A moment bootstrap for the ionic t–V model on a two-dimensional net with triangles, four-rings and four sites per cell at n = 1/2

Spinless fermions move on an infinite two-dimensional lattice with sites A, B, C and D in each cell. Each cell's bonds, with the far end's cell offset in brackets, are of three types:
  α: A–B, B–D, A–B(1,1), D–B(1,1)
  β: C–D, C–A(1,0)
  γ: D–A(1,0)
Coordination numbers are 4 for A, B and D, and 2 for C.

  H = Σ_bonds [−t T_ij + V q_i q_j] + Σ_sites ε q_i,

with T_ij = c†_i c_j + h.c. and q_i = n_i − ½. Here t = 1 and V = 2; ε = 0.5 on A and D; ε = −0.5 on B and C. There are n = 1/2 fermions per site, or 2 per cell, and e is the ground-state energy per site. Which families of operators raise the lower bound on e most?

Bounds on e are rounded outwards (lower ones down, upper ones up), and a tiny safety margin can shift even round values. Gaps and percentages come from the rounded bounds.

For any operators O_a, the matrix ⟨O_a† O_b⟩ is positive semidefinite. The expectation values (moments) of a ground state averaged over the symmetries of H obey this. So the least energy of all symmetric moments that do, and that have the given density, is a lower bound, which a sum of squares certifies. Sites are named by position, so B10 is site B of cell (1,0). The equations of motion
  [c(A10), H] = −[c(C00) + c(D00) + c(B10) + c(B21)] + 0.5 c(A10) + 2 [q(C00) + q(D00) + q(B10) + q(B21)] c(A10),
  [c(B11), H] = −[c(A00) + c(D00) + c(A11) + c(D11)] − 0.5 c(B11) + 2 [q(A00) + q(D00) + q(A11) + q(D11)] c(B11),
  [c(C00), H] = −0.5 c(C00) − [c(D00) + c(A10)] + 2 [q(D00) + q(A10)] c(C00)
suggest which O to try.

Positive density matrices on single bonds, kept throughout, give e ≥ −2.6251. At that optimum the amplitudes g = ⟨c†_i c_j⟩ around site A have Σg² = 4 × 0.500² ≈ 1.000, above Pauli's limit ⟨n⟩(1 − ⟨n⟩) = 0.500 × 0.500 ≈ 0.250. Operators are taken from windows: those of radius 0 to 4, counted in bonds, around the site A00 hold 1, 5, 12, 27 and 43 sites. Taking as O every c_i and c†_i in the largest window gives −1.6648. With windows of radius 0, 1, 2, 3 and 4 this bound is −2.6251, −1.7764, −1.6900, −1.6681 and −1.6648.

Upper bounds come from trial states. Uncorrelated sites, filled at random so as to minimize just the on-site terms, have energy −0.875. A Hartree–Fock state with about equal densities on equivalent sites gives e ≤ −1.2196. Separate strips holding 13/14 of the bonds, in matrix-product states of bond dimension 50, give e ≤ −1.1998. A gap is the distance from a lower bound to −1.2196, relative to the energy −0.875 + 1.2196 = 0.3446 gained over the uncorrelated sites.

Each round now tries every remaining family and keeps the best. One-site operators fill the window of radius 3, and the others that of radius 2, which has 13 bonds. Here a pair i, j is a bond; a triple i, j, k is any three connected sites; l is two bonds from i. Adjoints are included. The 6-site ρ is the density matrix of the sites A00 B00 C00 D00 A10 B11. A ground state also has ⟨[H, O]⟩ = 0, which is tried for number-conserving O of low degree whose equation needs no new moments. Trials above a size limit were skipped. Each entry is the rise of the rounded lower bound, in percent of the distance 0.4452 from −1.6648 to the upper bound, and 0 stands for anything under 0.05.
family | new moments at first | round 1 | round 2
{n_i, c†_i c_j} | 186 | 84.6 | 0.5
c_i c_j | 31 | 41.8 | 0
q_i c_j | 322 | 95.7 | kept
q_i q_j | 29 | 40.5 | 0.2
c†_i c_j c_k | 1283 | 0 | not tried
q_i q_j c_k | 1490 | 88.4 | not tried
c†_i c_l | 174 | 0 | 0
c_i c_l | 103 | 0 | 0
6-site ρ | 256 | 91.0 | 1.8
⟨[H, O]⟩ = 0 | 0 | no equations | 0.1
Most of what 6-site ρ offered in round 1 is also supplied by q_i c_j. Most of what {n_i, c†_i c_j} offered in round 1 is also supplied by q_i c_j.

In the ladder each row adds to those above it. The last columns are some uncertified means at one optimum. Sums and limits use their unrounded values.
added | moments | largest matrix | seconds for this solve alone | lower bound | gap | T_ij on α | q_i q_j on α | T_ij on β | T_ij on γ | q_i q_j on γ | Σg² | Pauli's limit
bonds only | 9 | 2 | <0.1 | −2.6251 | 408% | 1.000 | −0.250 | 1.000 | 1.000 | −0.250 | 1.000 | 0.250
c_i | 106 | 43 | <0.1 | −1.6648 | 129% | 0.423 | −0.250 | 0.549 | 0.370 | −0.173 | 0.199 | 0.244
q_i c_j | 428 | 69 | 0.3 | −1.2388 | 5.6% | 0.309 | −0.162 | 0.536 | 0.232 | 0.074 | 0.133 | 0.158
6-site ρ | 632 | 69 | 0.4 | −1.2310 | 3.3% | 0.303 | −0.158 | 0.543 | 0.224 | 0.091 | 0.132 | 0.146

From the bound −1.2310 after round 2, leaving out c_i costs 0.0554; q_i c_j costs 0.0286; 6-site ρ costs 0.0078.

The gap 0.0114 of the best bound splits among the terms of H by the difference of their uncertified means:
term | coefficient per site | mean in the bound | in the best trial state | part of the gap
q_i on A and D | 0.25 | −0.3221 | −0.3473 | −0.0063
q_i on B | −0.125 | 0.3683 | 0.3961 | −0.0035
q_i on C | −0.125 | 0.2759 | 0.2986 | −0.0028
T_ij on α bonds | −1 | 0.3025 | 0.2839 | 0.0186
q_i q_j on α bonds | 2 | −0.1579 | −0.1577 | 0.0004
T_ij on β bonds | −0.5 | 0.5430 | 0.5444 | −0.0007
q_i q_j on β bonds | 1 | −0.1696 | −0.1778 | −0.0082
T_ij on γ bonds | −0.25 | 0.2244 | 0.2066 | 0.0045
q_i q_j on γ bonds | 0.5 | 0.0913 | 0.1100 | 0.0094

Result: −1.2310 ≤ e ≤ −1.2196, a gap of 3.3%.